Blume–Capel model on the pyrochlore lattice, with J₁, J₂, J₃ and D

The infinite pyrochlore lattice has sites (0,0,0), (1,1,0), (1,0,1), (0,1,1), repeated with periods (2,2,0), (2,0,2) and (0,2,2), with metric R² = x² + y² + z². Each site has a spin S = 0 or ±1, and H = Σ J SᵢSⱼ + Σ D Sᵢ², counting each pair once, with couplings labelled by symmetry class.

class | R² | example | pairs per site
1 | 2 | (0,0,0) to (1,1,0) | 3
2 | 6 | (0,0,0) to (2,−1,1) | 6
3 | 8 | (0,0,0) to (−2,2,0), no site at its midpoint | 3

Bound the ground-state energy per site, E₀, for (J₁, J₂, J₃, D) = (3, −1, −1, 8), (6, −2, 1, 1), (3, 1, 1, −1), (−3, 3, 1, 8), (6, 2, 1, 6), (4, 2, 1, 4) and (−4, 1, 1, 5).

With spatial averages Q = ⟨S²⟩ and C = ⟨SᵢSⱼ⟩, the energy per site is E = 3J₁C₁ + 6J₂C₂ + 3J₃C₃ + DQ. An inequality that holds in every state of a small cluster can be averaged over all the cluster's symmetry images. That makes it a linear constraint on these moments in any configuration, periodic or not. Below, a, b, c, … are the values on a cluster's sites, in order, and brackets give the classes of their pairs. Each step adds a constraint that the last optimum violates, and minimizes E again. The steps were picked from a wider search, with the final certificate known.

For (3, −1, −1, 8), E = 8Q + 9C₁ − 6C₂ − 3C₃. Term by term, E ≥ −18 at the moments (Q, C₁, C₂, C₃) = (0, −1, 1, 1).
On the pair a (0,0,0), b (2,−1,1) [in class 2], the integer N = b−a has ⟨N⟩ = 0 and ⟨N²⟩ = 2Q − 2C₂, so N(N−1) ≥ 0 gives L₁ = Q − C₂ ≥ 0. It was −1 at the last optimum; now linear programming gives E ≥ −12 at (0, −1, 0, 1).
On (0,0,0), (−2,2,0) [in class 3], (a−b)(a−b−1) ≥ 0 gives L₂ = Q − C₃ ≥ 0. It was −1; now E ≥ −10 at (1, −1, 1, 1).
On the triangle a (0,0,0), b (1,1,0), c (2,−1,1) [ab in class 1; ac, bc in 2], (a+b−2c)(a+b−2c−1) ≥ 0 gives L₃ = 3Q + C₁ − 4C₂ ≥ 0. It was −2; now E ≥ −15/2 at (0, −1, −1/4, 0).
On (0,0,0), (1,1,0) [in class 1], a² + b² + 2ab ≥ 0 in all 3² states, so L₄ = Q + C₁ ≥ 0. It was −1; now E ≥ −7 at (1, −1, 1/2, 1).
On (2,−2,0), (0,0,0), (1,0,1) [bc in 1; ac in 2; ab in 3], (b+c−2a)(b+c−2a−1) ≥ 0 gives L₅ = 3Q + C₁ − 2C₂ − 2C₃ ≥ 0. It was −1; now E ≥ −11/2 at (1, −1, 1/2, 1/2).
On (0,0,0), (1,1,0), (1,0,1) [all pairs in class 1], a² + b² + c² + 2ab + 2ac + 2bc ≥ 0 in all 3³ states, so L₆ = Q + 2C₁ ≥ 0. It was −1; now E ≥ −17/8 at (1, −1/2, 5/8, 5/8).
On the rectangle a (−2,1,−1), b (0,0,0), c (−2,2,0), d (0,1,1) [ac, bd in 1; ab, cd in 2; ad, bc in 3], N = b+d−a−c has ⟨N⟩ = 0 and ⟨N²⟩ = 4Q + 4C₁ − 4C₂ − 4C₃, so N(N−1) ≥ 0 gives L₇ = Q + C₁ − C₂ − C₃ ≥ 0. It was −3/4; now E ≥ 0 at (0, 0, 0, 0).
The certificate is E = (1/3)L₁ + (2/3)L₃ + (8/3)L₆ + 3L₇, in which no term is negative. From above, a search of periodic cells suggests S = 0 everywhere. Per cell SᵢSⱼ sums to 0 over 12, 0 over 24 and 0 over 12 pairs, which matches the optimum, so E₀ = 0.
Relative to the ordering energy (a uniformly random configuration’s energy minus this one’s), 16/3, the gap went 338%, 225%, 188%, 141%, 131%, 103%, 40%, 0, and dropping one constraint reopens it to 19% (L₃), 47% (L₆) or 40% (L₇). Dropping just L₁ costs nothing. For general couplings the multipliers are (30J₂ + 8D − 12J₁ − 3J₃)/3 on L₁, (3J₁ − 12J₂ + 3J₃ − 2D)/3 on L₃, (3J₁ + 6J₂ + 3J₃ + D)/3 on L₆ and −3J₃ on L₇. Varying J₂ alone, the proof holds for −31/30 ≤ J₂ ≤ −5/6.

For (6, −2, 1, 1), E = Q + 18C₁ − 12C₂ + 3C₃. With L₁ to L₇, E ≥ −37/2 at (1, −1/2, 5/8, −1).
On (2,2,0), (0,1,1), (2,0,2) [ab, bc in 2; ac in 3], (a−2b+c)(a−2b+c−1) ≥ 0 gives L₈ = 3Q − 4C₂ + C₃ ≥ 0. It was −1/2; now E ≥ −17 at (1, −1/2, 5/8, −1/2).
On the sites of L₃, ab − ac − bc ≥ −1 in all 3³ states, so L₉ = 1 + C₁ − 2C₂ ≥ 0. It was −3/4; now E ≥ −14 at (1, −1/2, 1/4, −1).
On (0,0,0), (−2,2,0), (−2,0,2) [all pairs in class 3], ab + ac + bc ≥ −1 in all 3³ states, so L₁₀ = 1 + 3C₃ ≥ 0. It was −2; now E ≥ −12 at (1, −1/2, 1/4, −1/3).
On the regular tetrahedron a (0,0,0), b (1,1,0), c (1,0,1), d (0,1,1), add these lines, whose means follow the arrows:
  a² + b² + c² + d² → 4Q
  2(ab + ac + ad + bc + bd + cd) → 12C₁
Over 3⁴ states the least sum is 0, so L₁₁ = Q + 3C₁ ≥ 0. It was −1/2; now E ≥ −10 at (1, −1/3, 1/3, −1/3).
The certificate is E + 10 = 6L₉ + L₁₀ + 4L₁₁ + 3(1 − Q). Take S = −1 where 2x + y ≡ 0, 3 mod 4; otherwise S = +1 (8-site cell). Per cell SᵢSⱼ sums to −8 over 24, 16 over 48 and −8 over 24 pairs, which matches the optimum, so E₀ = −10.
Relative to the ordering energy, 2/3 + 10 = 32/3, the gap went 80%, 66%, 38%, 19%, 0, and dropping one constraint reopens it to 38% (L₉), 19% (L₁₀) or 19% (L₁₁). As C₂ = 1/3 − (1/2)L₉ + (1/6)L₁₁ + (1/6)(1 − Q), any configuration within ε of E₀ has 1/3 − (1/12)ε ≤ C₂ ≤ 1/3 + (1/18)ε.

For (3, 1, 1, −1), E = −Q + 9C₁ + 6C₂ + 3C₃. With L₁ to L₁₁, E ≥ −11 at (1, −1/3, −1, −1/3).
On (2,2,0), (1,0,1), (3,1,2) [all pairs in class 2], ab + ac + bc ≥ −1 in all 3³ states, so L₁₂ = 1 + 3C₂ ≥ 0. It was −2; now E ≥ −7 at (1, −1/3, −1/3, −1/3).
On a (1,1,0), b (2,2,0), c (1,0,1), d (0,1,1), e (2,0,2), add:
  ab + ac + ad + cd + ce → 5C₁
  ae + bc + bd + de → 4C₂
  be → C₃
Over 3⁵ states the least sum is −2, so L₁₃ = 2 + 5C₁ + 4C₂ + C₃ ≥ 0. It was −4/3; now E ≥ −5 at (1, −1/3, 0, −1/3).
The certificate is E + 5 = (1/2)L₁₀ + (1/2)L₁₁ + (3/2)L₁₃ + (3/2)(1 − Q). Take S = −1 at (0,0,0), (2,2,0), (1,5,0), (0,1,1), (3,2,1), (1,4,1), (1,3,2), (0,3,3); otherwise S = +1, with periods (2,0,2), (2,4,−2), (−2,4,2) (16-site cell). Per cell SᵢSⱼ sums to −16 over 48, 0 over 96 and −16 over 48 pairs, which matches the optimum, so E₀ = −5.
Relative to the ordering energy, −2/3 + 5 = 13/3, the gap went 138%, 46%, 0, and dropping one constraint reopens it to 23% (L₁₀), 5.8% (L₁₁) or 46% (L₁₃). The simpler choice of S = −1 where 3x + z ≡ 0, 3, 5 mod 6; otherwise S = +1 (12-site cell) has moments (1, −1/9, −1/3, 1/9), so the certificate's nonzero terms are L₁₀ = 4/3, L₁₁ = 2/3 and L₁₃ = 2/9, and it lies (1/2)·(4/3) + (1/2)·(2/3) + (3/2)·(2/9) = 4/3 above the lower bound.

For (−3, 3, 1, 8), E = 8Q − 9C₁ + 18C₂ + 3C₃. With L₁ to L₁₃, E ≥ −16 at (0, 1, −1/3, −1/3).
On the sites of L₄, (a−b)(a−b−1) ≥ 0 gives L₁₄ = Q − C₁ ≥ 0. It was −1; now E ≥ −8 at (1, 1, −1/3, −1/3).
On (−1,−1,0), (0,0,0), (1,0,1) [ab, bc in 1; ac in 2], (2b−a−c)(2b−a−c−1) ≥ 0 gives L₁₅ = 3Q − 4C₁ + C₂ ≥ 0. It was −4/3; now E ≥ −80/13 at (1/13, −1/39, −1/3, −1/3).
On the sites of L₁, a² + b² + 2ab ≥ 0 in all 3² states, so L₁₆ = Q + C₂ ≥ 0. It was −10/39; now E ≥ −35/6 at (1/3, 1/6, −1/3, −1/3).
On the tetrahedron a (0,0,0), b (−2,2,0), c (0,1,1), d (−2,0,2) [ac in 1; bc, cd in 2; ab, ad, bd in 3], b² + c² + d² + ab + ac + ad + 2bc + 2bd + 2cd ≥ 0 in all 3⁴ states, so L₁₇ = 3Q + C₁ + 4C₂ + 4C₃ ≥ 0. It was −3/2; now E ≥ −16/3 at (11/15, 7/15, −1/3, −1/3).
On the regular hexagon a (1,1,0), b (2,2,0), c (1,0,1), d (3,2,1), e (2,0,2), f (3,1,2) [ab, ac, bd, ce, df, ef in 1; ad, ae, bc, bf, cf, de in 2; af, be, cd in 3], N = a−b−c+d+e−f has ⟨N⟩ = 0 and ⟨N²⟩ = 6Q − 12C₁ + 12C₂ − 6C₃, so N(N−1) ≥ 0 gives L₁₈ = Q − 2C₁ + 2C₂ − C₃ ≥ 0. It was −8/15; now E ≥ −8/3 at (17/21, 5/21, −1/3, −1/3).
The certificate is E + 8/3 = (4/3)L₁₀ + (4/3)L₁₂ + L₁₇ + 5L₁₈. Take S = −1 where y ≡ 0, 3 mod 4; otherwise S = +1 (8-site cell). Per cell SᵢSⱼ sums to 8 over 24, −16 over 48 and −8 over 24 pairs, and the moments are (1, 1/3, −1/3, −1/3), so −8/3 ≤ E₀ ≤ −2. The gap, 2/3, comes from L₁₇ = 2/3. The search did not close it.
Relative to the ordering energy, 16/3 + 2 = 22/3, the gap went 191%, 82%, 57%, 52%, 45%, 9.1%, and dropping one constraint widens it to 23% (L₁₀), 16% (L₁₂), 32% (L₁₇) or 45% (L₁₈). The simpler choice of S = 0 everywhere has moments (0, 0, 0, 0), so the certificate's nonzero terms are L₁₀ = 1 and L₁₂ = 1, and it lies (4/3)·1 + (4/3)·1 = 8/3 above the lower bound.

For (6, 2, 1, 6), E = 6Q + 18C₁ + 12C₂ + 3C₃. With L₁ to L₁₈, E ≥ −27/7 at (3/7, −1/7, −1/3, 1/21).
On the sites of L₁₂, a² + b² + c² + 2ab + 2ac + 2bc ≥ 0 in all 3³ states, so L₁₉ = Q + 2C₂ ≥ 0. It was −5/21; now E ≥ −78/23 at (12/23, −4/23, −6/23, −2/23).
On the tetrahedron a (−1,−1,0), b (0,0,0), c (1,0,1), d (0,1,1) [ab, bc, bd, cd in 1; ac, ad in 2], a² + c² + d² + ab + 2ac + 2ad + bc + bd + 2cd ≥ 0 in all 3⁴ states, so L₂₀ = 3Q + 5C₁ + 4C₂ ≥ 0. It was −8/23; now E ≥ −3 at (3/5, −1/5, −1/5, −1/5).
On a (1,1,0), b (2,2,0), c (1,0,1), d (0,1,1), e (2,0,2), f (0,2,2), add:
  2(a² + c² + d²) → 6Q
  4(ac + ad + cd) + 2(ab + ce + df) → 18C₁
  2(ae + af + bc + bd + cf + de) → 12C₂
  be + bf + ef → 3C₃
Over 3⁶ states the least sum is −1, so L₂₁ = 1 + 6Q + 18C₁ + 12C₂ + 3C₃ ≥ 0. It was −2; now E ≥ −1 at (1/5, −1/15, −1/15, −1/15).
The certificate is E + 1 = L₂₁. Take S = −1 where x ≡ 0 mod 2; otherwise S = +1 (4-site cell). Per cell SᵢSⱼ sums to −4 over 12, −8 over 24 and 12 over 12 pairs, and the moments are (1, −1/3, −1/3, 1), so E₀ = −1.
Relative to the ordering energy, 4 + 1 = 5, the gap went 57%, 48%, 40%, 0, and dropping one constraint reopens it to 40% (L₂₁).

For (4, 2, 1, 4), E = 4Q + 12C₁ + 12C₂ + 3C₃. With L₁ to L₂₁, E ≥ −283/123 at (107/123, −3/41, −1/3, −37/123).
On the sites of L₂₁, add:
  4(a² + c² + d²) + 2(b² + e² + f²) → 18Q
  9(ac + ad + cd) + 6(ab + ce + df) → 45C₁
  6(ae + af + bc + bd + cf + de) → 36C₂
  4(be + bf + ef) → 12C₃
Over 3⁶ states the least sum is −1, so L₂₂ = 1 + 18Q + 45C₁ + 36C₂ + 12C₃ ≥ 0. It was −92/41; now E ≥ −11/6 at (11/12, −1/6, −1/3, 1/6).
The certificate is E + 11/6 = (5/6)L₁₂ + (3/8)L₁₃ + (1/24)L₂₁ + (5/24)L₂₂. Take S = −1 at (0,−2,−2), (1,−1,−2), (2,0,−2), (3,1,−2), (0,2,−2), (1,3,−2), (0,0,0), (2,2,0), (−1,3,0), (1,5,0), (2,−1,1), (1,0,1), (0,1,1), (−1,2,1), (3,2,1), (2,3,1), (1,4,1), (0,5,1), (0,−1,3), (3,0,3), (−2,1,3), (1,2,3), (0,0,4), (1,1,4); otherwise S = +1, with periods (4,4,0), (4,−4,0), (2,0,6) (48-site cell). Per cell SᵢSⱼ sums to −16 over 144, −96 over 288 and −16 over 144 pairs, and the moments are (1, −1/9, −1/3, −1/9), so −11/6 ≤ E₀ ≤ −5/3. The gap, (1/24)·(2/3) + (5/24)·(2/3) = 1/6, comes from L₂₁ = 2/3 and L₂₂ = 2/3. The search did not close it.
Relative to the ordering energy, 8/3 + 5/3 = 13/3, the gap went 15%, 3.8%, and dropping one constraint widens it to 12% (L₁₂), 5.1% (L₁₃), 4.4% (L₂₁) or 15% (L₂₂). The simpler choice of S = 0 at (0,0,0), (1,1,0), (0,4,0), (1,5,0); S = −1 at (1,2,−1), (0,3,−1), (−2,0,2), (−1,1,2), (0,2,2), (1,3,2), (−1,0,3), (0,3,3), (1,0,5), (0,1,5); otherwise S = +1, with periods (2,−2,0), (4,4,0), (2,0,6) (24-site cell) has moments (5/6, −1/18, −1/3, −1/18), so the certificate's nonzero terms are L₁₃ = 1/3, L₂₁ = 5/6 and L₂₂ = 5/6, and it lies (3/8)·(1/3) + (1/24)·(5/6) + (5/24)·(5/6) = 1/3 above the lower bound.

For (−4, 1, 1, 5), E = 5Q − 12C₁ + 6C₂ + 3C₃. With L₁ to L₂₂, E ≥ −14/3 at (1, 7/9, 1/9, −1/3).
On the sites of L₁₅, −ab + ac − bc ≥ −1 in all 3³ states, so L₂₃ = 1 − 2C₁ + C₂ ≥ 0. It was −4/9; now E ≥ −11/3 at (2/3, 1/2, 0, −1/3).
On a (1,1,0), b (2,2,0), c (1,0,1), d (2,0,2), e (0,2,2), add:
  a² + b² + c² + d² → 4Q
  −2(ab + cd) − 3ac → −7C₁
  2(ad + bc) → 4C₂
  be + de → 2C₃
Over 3⁵ states the least sum is −1, so L₂₄ = 1 + 4Q − 7C₁ + 4C₂ + 2C₃ ≥ 0. It was −1/2; now E ≥ −106/33 at (25/33, 7/11, 3/11, −1/3).
On the sites of L₂₁, add:
  2(b² + e² + f²) + a² + c² + d² → 9Q
  −(ac + ad + cd) − 2(ab + ce + df) → −9C₁
  3(be + bf + ef) → 9C₃
Over 3⁶ states the least sum is 0, so L₂₅ = Q − C₁ + C₃ ≥ 0. It was −7/33; now E ≥ −3 at (3/4, 1/2, 0, −1/4).
The certificate is E + 3 = 2L₂₃ + L₂₄ + L₂₅. Take S = 0 where x + y − z ≡ 2, 6 mod 8; S = −1 for 0; otherwise S = +1 (8-site cell). Per cell SᵢSⱼ sums to 12 over 24, 0 over 48 and −6 over 24 pairs, which matches the optimum, so E₀ = −3.
Relative to the ordering energy, 10/3 + 3 = 19/3, the gap went 26%, 11%, 3.3%, 0, and dropping one constraint reopens it to 11% (L₂₃), 1.8% (L₂₄) or 3.3% (L₂₅). The simpler choice of S = 0 everywhere has moments (0, 0, 0, 0), so the certificate's nonzero terms are L₂₃ = 1 and L₂₄ = 1, and it lies 2·1 + 1 = 3 above the lower bound.

The searches whose results were kept took 2 s.